Anisotropic Rabi model with a Kerr term: bounds on ⟨σz⟩

A doublet (σz = ±1, σ₊ = σ₋† = |↑⟩⟨↓|) couples to an untruncated oscillator a. In units of a's quantum,
H = a†a + 2.5σz + 0.05a†²a² + (aσ₊ + a†σ₋) + 0.4(a†σ₊ + aσ₋).
Enclose ⟨σz⟩ in the lowest of the states that H connects to |0,↑⟩ (no quanta).

Bounds are rounded outwards (lower ones down, upper ones up), and pivots are rounded down. Widths come from the printed numbers.

aσ₋ annihilates |0,↑⟩, and a†σ₋ and a†σ₊ alternately generate |0,↑⟩, |1,↓⟩, |2,↑⟩, |3,↓⟩, |4,↑⟩, …. In this chain d(n) = ⟨n|H|n⟩ and β(n) = ⟨n−1|H|n⟩², counting sites from 0.
|2j,↑⟩: d(2j) = 2j + 2.5 + 0.05(2j)(2j−1) = 0.2j² + 1.9j + 2.5, β(2j) = 0.16(2j).
|2j+1,↓⟩: d(2j+1) = (2j+1) − 2.5 + 0.05(2j+1)(2j) = 0.2j² + 2.1j − 1.5, β(2j+1) = 2j+1.
Thus d = 2.5, −1.5, 4.6, 0.8, 7.1, 3.5, 10, 6.6, … and β = 0, 1, 0.32, 3, 0.64, 5, 0.96, 7, ….

The lowest state is a trial state for H + εσz, whose lowest level therefore obeys E(ε) ≤ E(0) + ε⟨σz⟩. So E(0) is needed from above, and E(±ε) from below. The state ψ = (47, −200, 22, −15, 1) has Σψ² = 42919 and Σdψ² = 5522.5 − 60000 + 2226.4 + 180 + 7.1 = −52064, and the links subtract 2(9400√1 + 4400√0.32 + 330√3 + 15√0.64) ≥ 24945.1, so ⟨H⟩ ≤ (−52064 − 24945.1)/42919 ≤ −1.7942. Its own value of σz, (2209 − 40000 + 484 − 225 + 1)/42919 ≈ −0.874, is no bound.

For ε = 0.05, d(2j) = 0.2j² + 1.9j + 2.55 and d(2j+1) = 0.2j² + 2.1j − 1.55. For any weight q > 0, a link can lower the energy by at most qψ(n)² + (β/q)ψ(n−1)², by a completed square. So H ≥ diag R, with R(n) = d(n) − q(n) − β(n+1)/q(n+1) and q(0) = 0. The weights q(2j) = 1.6(2j) and q(2j+1) = 0.8(2j+1) give
R(2j) = 0.2j² + 1.9j + 2.55 − 1.6(2j) − 1.25 = 0.2j² − 1.3j + 1.3,
R(2j+1) = 0.2j² + 2.1j − 1.55 − 0.8(2j+1) − 0.1 = 0.2j² + 0.5j − 2.45.
Beyond site 4, R(n) ≥ R(6) = −0.8 ≥ x = −1.8384, so there the pivots of H − x, eliminated inwards by p(n) = d(n) − x − β(n+1)/p(n+1), are at least q(n). From q(5) = 4, rounding down:
p(4): 8.9884 − 5/4 → 7.7384
p(3): 2.5884 − 0.64/7.7384 → 2.5056
p(2): 6.4884 − 3/2.5056 → 5.291
p(1): 0.2884 − 0.32/5.291 → 0.2279
p(0): 4.3884 − 1/0.2279 → 0.0005
All are positive, so E(0.05) ≥ −1.8384.

For ε = −0.05, d(2j) = 0.2j² + 1.9j + 2.45 and d(2j+1) = 0.2j² + 2.1j − 1.45. The same q gives R(2j) = 0.2j² − 1.3j + 1.2 and R(2j+1) = 0.2j² + 0.5j − 2.35. Beyond site 4, R(n) ≥ R(6) = −0.9 ≥ x = −1.7508, and from q(5) = 4:
p(4): 8.8008 − 5/4 → 7.5508
p(3): 2.6008 − 0.64/7.5508 → 2.516
p(2): 6.3008 − 3/2.516 → 5.1084
p(1): 0.3008 − 0.32/5.1084 → 0.2381
p(0): 4.2008 − 1/0.2381 → 0.0008
So E(−0.05) ≥ −1.7508.

Hence ⟨σz⟩ ≥ (−1.8384 + 1.7942)/0.05 = −0.884 and ⟨σz⟩ ≤ (−1.7942 + 1.7508)/0.05 = −0.868. With more digits in the energies:
last site kept | ε | lower | upper | width/range of σz
2 | ±0.1 | −1.00 | −0.75 | 0.13
2 | ±0.01 | −2.03 | 0.27 | 1.2
2 | ±0.001 | −12.4 | 10.6 | 12
4 | ±0.1 | −0.882 | −0.870 | 0.0060
4 | ±0.01 | −0.884 | −0.869 | 0.0075
4 | ±0.001 | −0.94 | −0.81 | 0.065
7 | ±0.1 | −0.8814 | −0.8715 | 0.0050
7 | ±0.01 | −0.87712 | −0.87613 | 5.0e-4
7 | ±0.001 | −0.876677 | −0.876577 | 5.0e-5

The curvature −E″(0) ≈ 0.097 adds about 0.097|ε| to the width at small ε, while errors in the energies are divided by |ε|. From the row with last site 7 and ε = ±0.001, −0.876677 ≤ ⟨σz⟩ ≤ −0.876577.